The first heavy-hole miniband of a GaAs/AlGaAs superlattice with two layers in 4.2 nm

At zero in-plane momentum, a heavy hole's envelope u(z) has H = −(d/dz) p (d/dz) + V, with p = (38.1/m) meV nm² for a relative mass m. These model layers repeat without end:

layer | material | d (nm) | V (meV) | m
1 | Al0.4Ga0.6As | 1.2 | 200 | 0.39
2 | GaAs | 3 | 0 | 0.35

Enclose miniband 1 for all Bloch vectors, in meV.

All bounds are rounded outwards (lower ones down, upper ones up). Widths, gaps and percentages come from the printed bounds.

A free (Neumann) cut lets u jump, so it can only lower the levels. A hard (Dirichlet) one forces u = 0, and can only raise them. Neither leaves any dependence on the Bloch vector. Cutting all two interfaces leaves boxes with levels V + p(jπ/d)², from j = 0 if free and j = 1 if hard. Here p ≈ 97.69, 108.9 and pπ²/d² ≈ 669.6, 119.4. Rounded outwards, the free levels start 0, 119 and the hard ones 120, 478.

Each level is certified by a count. A layer's solution with end values u and w gives ⟨H − E⟩ = a(u² + w²) − 2buw, where q = √(|E − V|/p), a = pq cot qd and b = pq/sin qd (hyperbolic if E < V). Adding these forms gives an exact Schur complement, a cyclic matrix in which neighbouring interfaces couple by −b (the last by +b if u is antiperiodic). So the levels below E number Σ ⌊qd/π⌋, over layers with E > V, plus that matrix's negative pivots (Wittrick–Williams).

By Floquet theory the bottom of miniband 1 is the first periodic level. At E = 38.8, with p and q unrounded in the later columns:

layer | E − V | q | qd | a | b
1 | −161.2 | 1.2846 | 1.541 | 137.545 | 56.307
2 | 38.8 | 0.5970 | 1.791 | −14.551 | 66.599

From the interface before layer 1, the diagonal is 122.994, 122.994 and the corner entry −122.906. These rounded entries have pivots 123, 0.18, of the same signs as the exact ones, so the count is 0 + 0 = 0 and the bottom is above 38.8.

The top of miniband 1 is the first antiperiodic level. At E = 64.5:

layer | E − V | q | qd | a | b
1 | −135.5 | 1.1777 | 1.413 | 129.54 | 59.52
2 | 64.5 | 0.7698 | 2.309 | −76.27 | 113.31

From the interface before layer 1, the diagonal is 53.27, 53.27 and the corner entry 53.79. These rounded entries have pivots 53.3, −1.0, of the same signs as the exact ones, so the count is 0 + 1 = 1 and the top is below 64.5.

Bisecting on the same count gives the levels for each choice of cut:

cut at | bottom ≥ | top ≤ | excess over the last row's width | time
every interface | 0 | 120 | 369% | –
middle of layer 1 only | 38.82 | 64.42 | none to these digits | 44 ms on average
middle of layer 2 only | 38 | 153 | 349% | –
no cut | 38.82 | 64.42 | – | 26 ms

With no cut, the bottom is also at most 38.83 and the top at least 64.41, so the width lies in [25.58, 25.60]. Miniband 2 starts in [152.64, 152.65], so the gap above lies in [88.22, 88.24].